Stark shift of 3-methyl-3-buten-2-one at 20 kV/cm

Treat 3-methyl-3-buten-2-one (SMILES C=C(C)C(C)=O), with the dihedral O–C–C–C(also bonded to H and H) near 180°, as a rigid rotor with principal axes a, b and c, ignoring nuclear spin and any torsion or inversion (whose tunnelling can average away a component of a real dipole). Its calculated dipole (B3LYP/def2-SVPD) is 1 D along the a axis and 2.76 D along the b axis. With no angular momentum about the field, a state is a function of the field's direction n = (x, y, z) in the frame (a, b, c). In GHz, with its rounded rotational constants, a coupling of 0.5034 per D·kV/cm and L = −i n×∇ on the unit sphere,

H = 5.07 L_x² + 3.33 L_y² + 2.06 L_z² − 10.1x − 27.8y.

Bound its lowest eigenvalue E, and how well 20 kV/cm orients the dipole. All claims are about this model, not about experiment.

Bounds, including derived ones and any figure marked "at least", are rounded outwards (lower ones down, upper ones up), and the field term's minimum is rounded down. Gaps and percentages come from the printed bounds.

The field term alone gives E ≥ −29.5779. To use the kinetic energy, take Barta's bound E ≥ min Hψ/ψ with ψ = exp(k·n). The linear part of this local energy is (5.39k_x − 10.1)x + (7.13k_y − 27.8)y, when k_z = 0, and the rest is −5.07(n×k)_x² − 3.33(n×k)_y² − 2.06(n×k)_z². Cancelling the linear part, with k ≈ (1.87, 3.9, 0), proves E ≥ −88.8, worse than before. The better choice k = (0.6, 1.45, 0) has

Hψ/ψ ≈ −6.866x − 17.462y − 4.331x² + 3.584xy − 0.742y² − 11.858z².

Add 11.86(x² + y² + z² − 1), which is zero, and complete the squares:

7.529(x + 0.238y − 0.456)² + 10.69(y − 0.7402)² + 0.001525z² − 19.283.

Done in exact fractions, this gives E ≥ −19.29.

From above, k = (0.8, 1.9, 0) has |⟨n⟩| = coth 2|k| − 1/(2|k|) = 0.757989, with |k| = 2.06155, and energy (0.757989/2.06155)(2.695·0.8² + 3.565·1.9² − 10.1·0.8 − 27.8·1.9). Hence E ≤ −17.02.

For a convergent ladder, keep the spherical harmonics up to J, and within the rest replace the field term by its minimum, about −29.5779. That lowers H and leaves only shell J + 1 coupled; higher shells lie above 2.06(J + 2)(J + 3) − 29.5779. At J = 0 the coupled levels solve E = −10.1²/[3(−24.19 − E)] − 27.8²/[3(−22.45 − E)], the rest of shell 1 lies at −21.18, and the bound is the least of all these.

J | lower | Ritz (upper) | gap/|E| | time
0 | −32 | 0 | 186% | 6 ms
1 | −23.5 | −13.9 | 56% | 5 ms
2 | −17.78 | −16.78 | 5.8% | 7 ms
3 | −17.193 | −17.149 | 0.26% | 6 ms
4 | −17.1745 | −17.1732 | 0.0076% | 6 ms
5 | −17.174067 | −17.174045 | 0.00013% | 9 ms
6 | −17.174062 | −17.174061 | 5.8×10⁻⁶% | 10 ms

So the exponentials miss E by 12% from below and 0.90% from above, and the ladder passes them at J = 2 and J = 3. Second-order perturbation theory, −(10.1²/5.39 + 27.8²/7.13)/3 = −42.4, is too low by at least 25. Harmonic libration about the field, with quanta 11.04 and 16.97, gives half their sum less 29.5779, or −15.57, too high by at least 1.6. Taken alone, the dipole along a gives [−4.1682, −4.1681] and the dipole along b gives [−15.676, −15.675]; their sum is too low by at least 2.6.

E is concave in the field, and its slope against the relative field is −√(10.1² + 27.8²)⟨cos⟩, for the angle between dipole and field. At 19.8 and 20.2 kV/cm it is at least −16.94922 and −17.39927, against at most −17.17406 midway. So (−16.94922 + 17.17406)/0.01 ≤ √(10.1² + 27.8²)⟨cos⟩ ≤ (−17.17406 + 17.39927)/0.01, and for 3-methyl-3-buten-2-one ⟨cos⟩ lies in [0.7601, 0.7615]. The last Ritz state has ⟨n⟩ = (0.287, 0.705, 0), uncertified, for a dipole along (0.341, 0.94, 0). The next eigenvalue of this H, 5.39 above E without a field, lies in [−5.362246, −5.362239] by the last row's matrices, which is 11.8118 to 11.8119 above it.

Gaps and ratios use the printed bounds unless stated. Intermediate decimals and uncertified values are each rounded from full precision. The comparisons with E use the table's best bounds, which are tighter than the worked exponentials'.